Order of two Bloch levels at L in a hexagonal lattice with space group P6̄m2

A particle in the infinite continuum has H = −∇² + V, with

V = −0.05 C₁ − 0.1 C₂ − 0.1 C₃
C₁ = cos x + cos y + cos(x − y)
C₂ = sin x − sin y − sin(x − y)
C₃ = [sin x − sin y − sin(x − y)] cos z

The coordinates are the phases bᵢ·r of the cell's reciprocal basis, so ∇² = ∂x² + ∂x∂y + ∂y² + 0.5∂z², with energies in units of ħ²b₁²/2m. Reciprocal vectors G = (h, j, l) have integer entries, and |G|² = h² + hj + j² + 0.5l².

At Bloch vector k = (1/2, 0, 1/2), sector A is even under (x, y, z) → (x, x − y, −z), and odd under (x, y, −z). Sector B is even under (x, y, −z), and odd under (x, x − y, z). Bound their lowest levels, E_A and E_B, and Δ = E_B − E_A.

Bounds are rounded outwards (lower ones down, upper ones up), and each term in a sum's upper bound is rounded up. Percentages, and bounds on Δ for this V, come from the printed numbers.

Term by term V ≥ −(0.05×3 + 0.1×3 + 0.1×3) = −0.75, and subdividing the cell proves V ≥ v = −0.445.

Sector A has symmetrized waves of kinetic energy 0.875, 1.875, 1.875, …, of which seven are needed.

function | kinetic energy t | mean square
f₁ = sin(x/2 − y) sin(z/2) | 0.875 | 1/4
f₂ = sin(3x/2 − y) sin(z/2) − sin(x/2 + y) sin(z/2) | 1.875 | 1/2
f₃ = cos(3x/2 − y) sin(z/2) − cos(x/2 + y) sin(z/2) | 1.875 | 1/2
f₄ = cos(3x/2 − y) sin(3z/2) − cos(x/2 + y) sin(3z/2) | 2.875 | 1/2
f₅ = sin(3x/2 − 2y) sin(z/2) + sin(x/2 − 2y) sin(z/2) | 3.375 | 1/2
f₆ = cos(3x/2 − 2y) sin(z/2) − cos(x/2 − 2y) sin(z/2) | 3.375 | 1/2
f₇ = cos(3x/2 − 2y) sin(3z/2) − cos(x/2 − 2y) sin(3z/2) | 4.375 | 1/2

C₁f₁ = (1/2) f₂ + (1/2) f₅
C₂f₁ = −(1/2) f₃ + (1/2) f₆
C₃f₁ = (1/4) f₃ − (1/4) f₄ − (1/4) f₆ + (1/4) f₇
Vf₁ = −0.025 f₂ + 0.025 f₃ + 0.025 f₄ − 0.025 f₅ − 0.025 f₆ − 0.025 f₇

So f₁ has energy θ = 0.875, and squared couplings (after normalization) w₂ = 0.025²×2 = 0.00125, w₃ = 0.025²×2 = 0.00125, w₄ = 0.025²×2 = 0.00125, w₅ = 0.025²×2 = 0.00125, w₆ = 0.025²×2 = 0.00125 and w₇ = 0.025²×2 = 0.00125. Orthogonal to f₁, H ≥ t + v ≥ 1.875 − 0.445 = 1.43. By the Schur complement, any E below 1.43 with Σ w/(t + v − E) ≤ θ − E is a lower bound. At E = 0.8681 the sum is 0.0025/0.5619 + 0.00125/1.5619 + 0.0025/2.0619 + 0.00125/3.0619 ≤ 0.00445 + 0.00081 + 0.00122 + 0.00041 = 0.00689, and θ − E = 0.0069, so E_A ≥ 0.8681. Temple's inequality, with variance Σw = 0.0075 and the second level at least 1.43, gives 0.875 − 0.0075/0.555 ≥ 0.8614. V averages 0 in f₂, so f₁ + u f₂ has energy (0.875 − 0.1 u + 3.75 u²)/(1 + 2 u²), and u = 0.025 gives E_A ≤ 0.8738.

Sector B starts at t = 0.875, 1.875, 1.875, …, of which seven are needed.

function | t | mean square
g₁ = sin(x/2 − y) cos(z/2) | 0.875 | 1/4
g₂ = cos(3x/2 − y) cos(z/2) − cos(x/2 + y) cos(z/2) | 1.875 | 1/2
g₃ = sin(3x/2 − y) cos(z/2) − sin(x/2 + y) cos(z/2) | 1.875 | 1/2
g₄ = cos(3x/2 − y) cos(3z/2) − cos(x/2 + y) cos(3z/2) | 2.875 | 1/2
g₅ = cos(3x/2 − 2y) cos(z/2) − cos(x/2 − 2y) cos(z/2) | 3.375 | 1/2
g₆ = sin(3x/2 − 2y) cos(z/2) + sin(x/2 − 2y) cos(z/2) | 3.375 | 1/2
g₇ = cos(3x/2 − 2y) cos(3z/2) − cos(x/2 − 2y) cos(3z/2) | 4.375 | 1/2

C₁g₁ = (1/2) g₃ + (1/2) g₆
C₂g₁ = −(1/2) g₂ + (1/2) g₅
C₃g₁ = −(1/4) g₂ − (1/4) g₄ + (1/4) g₅ + (1/4) g₇
Vg₁ = 0.075 g₂ − 0.025 g₃ + 0.025 g₄ − 0.075 g₅ − 0.025 g₆ − 0.025 g₇

Here θ = 0.875, and w₂ = 0.075²×2 = 0.01125, w₃ = 0.025²×2 = 0.00125, w₄ = 0.025²×2 = 0.00125, w₅ = 0.075²×2 = 0.01125, w₆ = 0.025²×2 = 0.00125 and w₇ = 0.025²×2 = 0.00125. E must stay below 1.875 − 0.445 = 1.43. At E = 0.846 the sum is 0.0125/0.584 + 0.00125/1.584 + 0.0125/2.084 + 0.00125/3.084 ≤ 0.0215 + 0.0008 + 0.0060 + 0.0005 = 0.0288, and θ − E = 0.029, so E_B ≥ 0.846. Temple's inequality, with variance Σw = 0.0275, gives 0.875 − 0.0275/0.555 ≥ 0.825. V averages 0 in g₂, so g₁ + u g₂ has energy (0.875 + 0.3 u + 3.75 u²)/(1 + 2 u²), and u = −0.074 gives E_B ≤ 0.864.

So far −0.0278 ≤ Δ ≤ −0.0041, which already puts B lower. Now let P project on a sector's n functions of least kinetic energy, listed above or not. Ritz's upper bound ignores the rest. Schur's lower bound keeps the couplings to them, but lowers V to −0.445 among them. Aronszajn's lowers W = V + 0.445 ≥ 0 to WP(PWP)⁻¹PW, and also bounds the second level, which Temple's inequality needs.

sector | n | Ritz (upper) | Schur | Aronszajn | Temple | (upper − best lower)/splitting | time
A | 1 | 0.8750 | 0.8681 | 0.8682 | 0.8614 | 51% | 3 ms
A | 4 | 0.8726 | 0.8701 | 0.8701 | 0.8674 | 19% | 2 ms
A | 9 | 0.87095 | 0.87056 | 0.87056 | 0.86973 | 2.9% | 3 ms
A | 23 | 0.87061622 | 0.87061541 | 0.87061542 | 0.87061087 | 0.0060% | 3 ms
A | 54 | 0.87061548 | 0.87061547 | 0.87061547 | 0.87061546 | 7.6×10⁻⁵% | 7 ms
B | 1 | 0.875 | 0.846 | 0.848 | 0.825 | 204% | 4 ms
B | 4 | 0.8627 | 0.8561 | 0.8562 | 0.8487 | 49% | 4 ms
B | 9 | 0.85780 | 0.85733 | 0.85734 | 0.85628 | 3.5% | 4 ms
B | 23 | 0.8573966 | 0.8573895 | 0.8573896 | 0.8573538 | 0.053% | 6 ms
B | 54 | 0.85739013 | 0.85739012 | 0.85739012 | 0.85739007 | 7.6×10⁻⁵% | 10 ms

Hence −0.01322536 ≤ Δ ≤ −0.01322534, and B is lower. Among all the levels at this k (uncertified), E_A is band 6 and E_B is band 5.

First-order perturbation theory gives Δ = 0, missing the splitting. Second order gives 0.875 − 0.0025/1 − 0.00125/2 − 0.0025/2.5 − 0.00125/3.5 ≈ 0.870518 for A, which is provably too low, by about 0.74% of |Δ|. For B it gives 0.875 − 0.0125/1 − 0.00125/2 − 0.0125/2.5 − 0.00125/3.5 ≈ 0.856518, which is provably too low, by about 6.6% of |Δ|.

By Hellmann–Feynman, ⟨C⟩ is a level's slope in that term's amplitude. Every term has mean 0 in f₁ and g₁. The means in the converged states are uncertified, and the last column is proved.

term | mean in state A | in state B | Δ without the term
C₁ | 0.07 | 0.05 | [−0.0140, −0.0139]
C₂ | 0.07 | 0.20 | [−0.000001, 0.000001]
C₃ | −0.01 | 0.12 | [−0.000001, 0.000001]